Contact forces on a line: energy bounds for ABCD with masses 2 : 1 : 2 : 1

Particles on a continuous line, at zero total momentum, have H = Σpᵢ²/2mᵢ − Σgᵢⱼ δ(xᵢ − xⱼ), with ħ = 1, masses m_A = 2, m_B = 1, m_C = 2 and m_D = 1, and couplings g_AB = 1, g_AC = 0, g_AD = 1, g_BC = 1, g_BD = 0 and g_CD = 1. Bound the bottom E of the spectrum of ABCD, and test its stability.

Bounds given as decimals are rounded outwards (lower ones down, upper ones up), and decimal values of ε down. Percentages come from the printed numbers.

Pairs. If the kinetic energy is shared out as Σaᵢⱼpᵢⱼ², with pᵢⱼ conjugate to xᵢ − xⱼ, each attractive pair contributes at least −g²/4a. With μ the reduced mass, the naive a = 1/(6μ) drops the pairs' overall motion, and Hall and Post's a = (mᵢ + mⱼ)/(2μΣm) does not. Their optimized version also mixes spectators' momenta into each pᵢⱼ (particles are numbered alphabetically). Percentages are gaps to the best upper bound, relative to its size.
The attractive pairs AB, AD, BC and CD get a = (1/4, 1/4, 1/4, 1/4) and E ≥ −1 − 1 − 1 − 1 = −4 (141%), or a = (3/8, 3/8, 3/8, 3/8) and E ≥ −2/3 − 2/3 − 2/3 − 2/3 = −8/3 (61%). With p₁₂ = (p₁ − p₂)/2 + (1/56)p₃ + (51/280)p₄, p₁₄ = (p₁ − p₄)/2 + (51/280)p₂ + (1/56)p₃, p₂₃ = (p₂ − p₃)/2 − (1/56)p₁ − (51/280)p₄ and p₃₄ = (p₃ − p₄)/2 + (1/56)p₁ + (51/280)p₂, the shares can be a = (0.5369, 0.5369, 0.5369, 0.5369), rounded down, and E ≥ −1.863 (12%).

Orderings. Cut space into the orderings of the particles, and split each contact's g into shares y and y′ for the two orderings that meet there. In one ordering, give the particles numbers u that step up by y from left to right. Completing the squares |∂ᵢΨ + 2mᵢuᵢΨ|², with Σmu shifted to 0, absorbs those shares and leaves the energy ε = −2[Σmu² − (Σmu)²/Σm], so E ≥ min ε. One choice is y = g/2. Another is Barta's, 2mᵢuᵢ = −∂ᵢ ln ψ for ψ = exp(−Σκᵢⱼ|xᵢ − xⱼ|) with κ = μg, and then ε is ψ's local energy. Mirror images are counted together.
Here κ = 2/3 (AB), 0 (AC), 2/3 (AD), 2/3 (BC), 0 (BD) and 2/3 (CD).
ordering | ε for y = g/2 | 2mu from ψ | its ε
ABCD | −11/3 | −4/3, 0, 0, 4/3 | −4/3
ABDC | −2 | −4/3, 0, 0, 4/3 | −8/9
ACBD | −2/3 | −4/3, −4/3, 4/3, 4/3 | −8/3
ACDB | −2/3 | −4/3, −4/3, 4/3, 4/3 | −8/3
ADBC | −2 | −4/3, 0, 0, 4/3 | −8/9
ADCB | −11/3 | −4/3, 0, 0, 4/3 | −4/3
BACD | −1 | −4/3, 0, 0, 4/3 | −16/9
BADC | −11/3 | −4/3, 0, 0, 4/3 | −4/3
BCAD | −1 | −4/3, 0, 0, 4/3 | −16/9
BDAC | −2/3 | −4/3, −4/3, 4/3, 4/3 | −8/3
CABD | −2/3 | −4/3, −4/3, 4/3, 4/3 | −8/3
CBAD | −11/3 | −4/3, 0, 0, 4/3 | −4/3
Halving is limited by ABCD, where u = (0, 1/2, 1, 3/2) and E ≥ −2[9/2 − 4²/6] = −11/3 (121%). Barta's choice is limited by ACBD, and gives E ≥ −8/3 (61%).

Best shares. Maximizing min ε, with y + y′ ≥ g at each contact, is a convex problem, whose solution is rounded here. The last column compares its multipliers with the orderings' probabilities in the best one-term trial state, each rounded so that they add up to 1.
ordering | y | ε | probability
ABCD | 0.35, 0.2, 0.54 | −1.681 | 0.087 / 0.094
ABDC | 0.46, 0, 0.46 | −1.693 | 0.063 / 0.081
ACBD | 0, 0.8, 0 | −1.707 | 0.075 / 0.062
ACDB | 0, 0.8, 0 | −1.707 | 0.075 / 0.062
ADBC | 0.46, 0, 0.46 | −1.693 | 0.063 / 0.081
ADCB | 0.35, 0.2, 0.54 | −1.681 | 0.087 / 0.094
BACD | 0.65, 0, 0.65 | −1.690 | 0.113 / 0.108
BADC | 0.54, 0.2, 0.35 | −1.681 | 0.087 / 0.093
BCAD | 0.65, 0, 0.65 | −1.690 | 0.113 / 0.108
BDAC | 0, 0.8, 0 | −1.707 | 0.075 / 0.062
CABD | 0, 0.8, 0 | −1.707 | 0.075 / 0.062
CBAD | 0.35, 0.2, 0.54 | −1.681 | 0.087 / 0.093
So E ≥ −1.707, and with six decimals in y, E ≥ −1.693 (2.0%, 0.1 s).

Upper bounds. The state exp(−Σ c × gap between neighbours) is continuous if each rate c depends only on the two groups that the gap separates, and an ordering then has weight Π1/c, as does its mirror image.
Barta's ψ has c = 4/3 (A|BCD), 4/3 (B|ACD), 4/3 (C|ABD), 4/3 (D|ABC), 4/3 (AB|CD), 8/3 (AC|BD) and 4/3 (AD|BC), and the weighted mean of its ε gives E ≤ −8/5. Rates (1.5, 1.3, 1.5, 1.3, 1.6, 2.4, 1.6) give −1.642, and a sum of six such terms gives −1.659 (6.2 s).

Result. The same method bounds the fragments, whose energies are the break-up thresholds. For the whole cluster, −1.693 ≤ E ≤ −1.659. The thresholds obey E(ABC) ≥ −0.764, E(ACD) ≥ −0.764, E(ABD) ≥ −0.687 and E(BCD) ≥ −0.687, and the rest are no lower than the last, so ABCD is stable by at least 0.89.